A particle in a polyiamond of 36 triangles

·· ·· ▲A ▼B ▲C ▼D ▲E ·· ▲F ··
▼G ▲H ▼I ▲J ▼K ▲L ▼M ▲N ▼O ··
▲P ▼Q ▲R ▼S ▲T ▼U ▲V ▼W ▲X ▼Y
▼Z ▲a ▼b ▲c ▼d ▲e ▼f ▲g ▼h ··
·· ▼i ·· ▼j ·· ·· ·· ·· ·· ··

These equilateral triangles of side 1 are joined along their common edges. Bound the lowest eigenvalue λ₁ of the continuum −∇² with hard walls. How fast do the bounds converge?

Bounds are rounded outwards (lower ones down, upper ones up), and the tabulated levels μ are rounded down. Gaps and errors come from the printed numbers.

The area is 9√3, so Faber–Krahn gives λ₁ ≥ 1.165. Along the three lattice directions, chord lengths ℓ are at most (5, 5, 4) in J, K, R, S and b; (5, 4, 4) in H, I, L, M, N, Q, T, U, V, W, c, d, e and f; (5, 4, 3) in C and D. Each chord costs at least π²/ℓ², |∇ψ|² is 2/3 of the three squared derivatives' sum, and no triangle, listed or not, has a smaller Σ1/ℓ² than the first, so λ₁ ≥ (2π²/3)(1/25 + 1/25 + 1/16) ≥ 0.9376.

Crouzeix–Raviart functions are linear on each triangle and match only at edge midpoints. Their lowest level μ obeys μu = 16u − 4s, where s sums u over the other edges of an edge's two triangles. By Collatz–Wielandt, the largest s/u for any positive u on the 44 inner edges bounds μ from below:

edge | u | s | s/u ≤
AB | 18 | 35 + 28 = 63 | 3.500
AI | 35 | 18 + 46 + 65 = 129 | 3.686
BC | 28 | 18 + 28 + 57 = 103 | 3.679
CD | 28 | 28 + 57 + 18 = 103 | 3.679
CK | 57 | 28 + 28 + 76 + 76 = 208 | 3.650
DE | 18 | 28 + 36 = 64 | 3.556
EM | 36 | 18 + 66 + 48 = 132 | 3.667
FO | 8 | 28 | 3.500
GH | 25 | 46 + 44 = 90 | 3.600
HI | 46 | 35 + 25 + 44 + 65 = 169 | 3.674
HQ | 44 | 25 + 46 + 32 + 59 = 162 | 3.682
IJ | 65 | 35 + 46 + 76 + 83 = 240 | 3.693
JK | 76 | 57 + 65 + 83 + 76 = 281 | 3.698
JS | 83 | 65 + 76 + 79 + 87 = 307 | 3.699
KL | 76 | 57 + 76 + 66 + 82 = 281 | 3.698
LM | 66 | 36 + 76 + 82 + 48 = 242 | 3.667
LU | 82 | 76 + 66 + 86 + 75 = 303 | 3.696
MN | 48 | 36 + 66 + 28 + 46 = 176 | 3.667
NO | 28 | 8 + 48 + 46 = 102 | 3.643
NW | 46 | 48 + 28 + 57 + 37 = 170 | 3.696
PQ | 32 | 44 + 14 + 59 = 117 | 3.657
PZ | 14 | 32 + 19 = 51 | 3.643
QR | 59 | 44 + 32 + 79 + 62 = 217 | 3.678
RS | 79 | 83 + 59 + 62 + 87 = 291 | 3.684
Rb | 62 | 59 + 79 + 40 + 50 = 228 | 3.678
ST | 87 | 83 + 79 + 86 + 73 = 321 | 3.690
TU | 86 | 82 + 87 + 73 + 75 = 317 | 3.687
Td | 73 | 87 + 86 + 53 + 43 = 269 | 3.685
UV | 75 | 82 + 86 + 57 + 52 = 277 | 3.694
VW | 57 | 46 + 75 + 52 + 37 = 210 | 3.685
Vf | 52 | 75 + 57 + 33 + 27 = 192 | 3.693
WX | 37 | 46 + 57 + 15 + 18 = 136 | 3.676
XY | 15 | 37 + 18 = 55 | 3.667
Xh | 18 | 37 + 15 + 13 = 65 | 3.612
Za | 19 | 14 + 40 + 16 = 70 | 3.685
ab | 40 | 62 + 19 + 16 + 50 = 147 | 3.675
ai | 16 | 19 + 40 = 59 | 3.688
bc | 50 | 62 + 40 + 53 + 28 = 183 | 3.660
cd | 53 | 73 + 50 + 28 + 43 = 194 | 3.661
cj | 28 | 50 + 53 = 103 | 3.679
de | 43 | 73 + 53 + 33 = 159 | 3.698
ef | 33 | 52 + 43 + 27 = 122 | 3.697
fg | 27 | 52 + 33 + 13 = 98 | 3.630
gh | 13 | 18 + 27 = 45 | 3.462

So μ ≥ 16 − 4×307/83 = 100/83, from JS. Liu's bound 1/λ₁ ≤ 1/μ + (0.1893h)² allows for what such functions miss on triangles of side h. With h = 1 it gives λ₁ ≥ 1.154. From above, take a continuous piecewise linear ψ with these values on the lattice with h = 1/2, where dots lie on the wall:

             ·   ·   ·   ·   ·       ·
           ·   4   6   6   4   ·   ·   ·
 ·   ·   ·   7  11  12  11   7   ·   1   ·
   ·   3   8  13  16  16  13   8   3   ·
     ·   7  13  18  19  17  13   7   ·   ·   ·
   ·   5  11  16  18  18  15  11   5   2   ·
 ·   3   7  11  14  15  13  11   7   3   ·
   ·   3   6   8   9   8   7   5   3   ·
     ·   2   ·   3   ·   ·   ·   ·   ·
       ·   ·   ·   ·
         ·       ·

With Σψ² = 5718 and Σψψ′ = 15589 over neighbouring pairs, λ₁ ≤ 32(17154 − 15589)/(17154 + 15589) ≤ 1.530. On finer meshes, the same two methods give:

h | edges | μ | lower | upper | gap/upper | time
1/2 | 196 | 1.3714 | 1.3547 | 1.5184 | 11% | 40 ms
1/4 | 824 | 1.40935 | 1.40491 | 1.46275 | 4.0% | 50 ms
1/8 | 3376 | 1.423865 | 1.42273 | 1.44411 | 1.5% | 0.1 s
1/16 | 13664 | 1.429514 | 1.429228 | 1.437446 | 0.57% | 1.0 s (also bounding λ₂ to λ₅)

Given λ₂ ≥ 3.09 from the last mesh, Lehmann–Goerisch with 2985 quartic functions narrows this to 1.433297 ≤ λ₁ ≤ 1.433330.

Against λ₁ ≈ 1.433314, halving h divides the lower bound's error by 2.77, 2.68 and 2.59 in turn, and the upper bound's by 2.89, 2.73 and 2.61. The widest corners are 300°, where ψ grows as r^(3/5), so the factor should tend to 2^(6/5) = 2.30 rather than 4.